Bound states of a waveguide link with two leads

· · ← A · · ·
· · · B · · ↑
· · · C D E F
G H I J K · ·
· · L · · · ·
· M N · · · ·

A to N are unit squares. Each arrow continues its row or column to infinity. With hard walls, bound the eigenvalues λₙ of −∇² below the continuum.

Bounds are rounded outwards (lower ones down, upper ones up). Gaps and binding energies come from the printed numbers.

The leads are 1 wide, so the continuum's edge is π² = 9.869604. Cutting off the leads and separating these pieces, with Neumann conditions on all sides that aren't entirely wall, can only lower any level that lies below the edge:

piece | size | hard on | levels/π²
A | 1×1 | right, top | (1/2)² + (1/2)² = 1/2; too high: (1/2)² + (3/2)² = 5/2
B, L | 1×1 | left, right | too high: 1 + 0 = 1
CJ | 1×2 | bottom | 0 + (1/4)² = 1/16; 0 + (3/4)² = 9/16; too high: 1 + (1/4)² = 17/16
DK | 1×2 | bottom, top | 0 + (1/2)² = 1/4; too high: 0 + 1 = 1
E | 1×1 | bottom, top | too high: 0 + 1 = 1
F | 1×1 | right, bottom | (1/2)² + (1/2)² = 1/2; too high: (1/2)² + (3/2)² = 5/2
GH | 2×1 | left, bottom, top | too high: (1/4)² + 1 = 17/16
I | 1×1 | top | 0 + (1/2)² = 1/4; too high: 1 + (1/2)² = 5/4
MN | 2×1 | left, right, bottom | (1/2)² + (1/2)² = 1/2; too high: 1 + (1/2)² = 5/4

With seven values below 1, at most seven levels lie there. Hard walls around CDJK (2×2, with 1/2) prove at least one.

Cut each lead off. A hard wall at the cut raises the levels. A Robin wall with the coefficient κ = √(t − ε), where t is that lead's threshold, can only lower any level that lies below the energy ε. With ε at the edge, finite elements (Lehmann–Goerisch from below, Ritz from above) bracket the count:

lead kept, in widths | Robin levels ≥ | hard levels ≤ | count | time
0 | 4.287, 7.756, 8.193, 8.262, 9.577, 10.10 | 4.289, 7.775, 9.504, 9.819, 10.13 | 4 to 5 | 0.5 s
1/2 | 4.288, 7.769, 8.819, 8.897, 9.587, 10.09 | 4.289, 7.773, 9.350, 9.543, 9.783, 10.52 | 5 | 0.5 s
3/2 | 4.288, 7.770, 9.015, 9.109, 9.597, 10.06 | 4.289, 7.772, 9.106, 9.228, 9.631, 10.21 | 5 | 0.5 s

Putting ε at each level gives the lower bounds below, and trial tails that decay at the rate κ give the upper ones. Binding is the edge minus the upper bound.

n | κ | lower | upper | binding/edge | gap/binding
1 | 2.362 | 4.28834 | 4.28837 | 56.5% | 0.00054%
2 | 1.448 | 7.77138 | 7.77165 | 21.3% | 0.013%
3 | 0.9007 | 9.05794 | 9.05806 | 8.22% | 0.015%
4 | 0.8402 | 9.16327 | 9.16339 | 7.16% | 0.017%
5 | 0.5094 | 9.60980 | 9.60997 | 2.63% | 0.065%

So exactly five levels lie below the edge. The maps give the trial probabilities in percent (uncertified), with the sign of ψ, or ± where both signs matter.

n = 1, with under 1% in the leads:
 ·  ·  · <1  ·  ·  ·
 ·  ·  ·  1  ·  ·  ·
 ·  ·  · 27 25  1 <1
<1 <1  1 25 20  ·  ·
 ·  · <1  ·  ·  ·  ·
 · <1 <1  ·  ·  ·  ·

n = 2, with under 1% in the leads:
  ·   ·   ·  <1   ·   ·   ·
  ·   ·   ·  <1   ·   ·   ·
  ·   ·   ·  ±1  −7  −1  <1
 <1  +8 +52 +12  −2   ·   ·
  ·   · +15   ·   ·   ·   ·
  ·  <1  +2   ·   ·   ·   ·

n = 3, with 20% in the leads:
  ·   ·   · −16   ·   ·   ·
  ·   ·   · −11   ·   ·   ·
  ·   ·   ·  −6  +6 +14 +21
 <1  <1  +1  −1  +2   ·   ·
  ·   ·  +1   ·   ·   ·   ·
  ·  <1  +1   ·   ·   ·   ·

n = 4, with 25% in the leads:
  ·   ·   · +26   ·   ·   ·
  ·   ·   · +13   ·   ·   ·
  ·   ·   ·  ±2  +2  +8 +16
 <1  <1  +1  −3  −1   ·   ·
  ·   ·  +1   ·   ·   ·   ·
  ·  <1  +2   ·   ·   ·   ·

n = 5, with 6% in the leads:
  ·   ·   ·  <1   ·   ·   ·
  ·   ·   ·  <1   ·   ·   ·
  ·   ·   ·  ±1  +4  ±1  −5
 <1  <1  −2  −5  ±1   ·   ·
  ·   · +15   ·   ·   ·   ·
  · +14 +46   ·   ·   ·   ·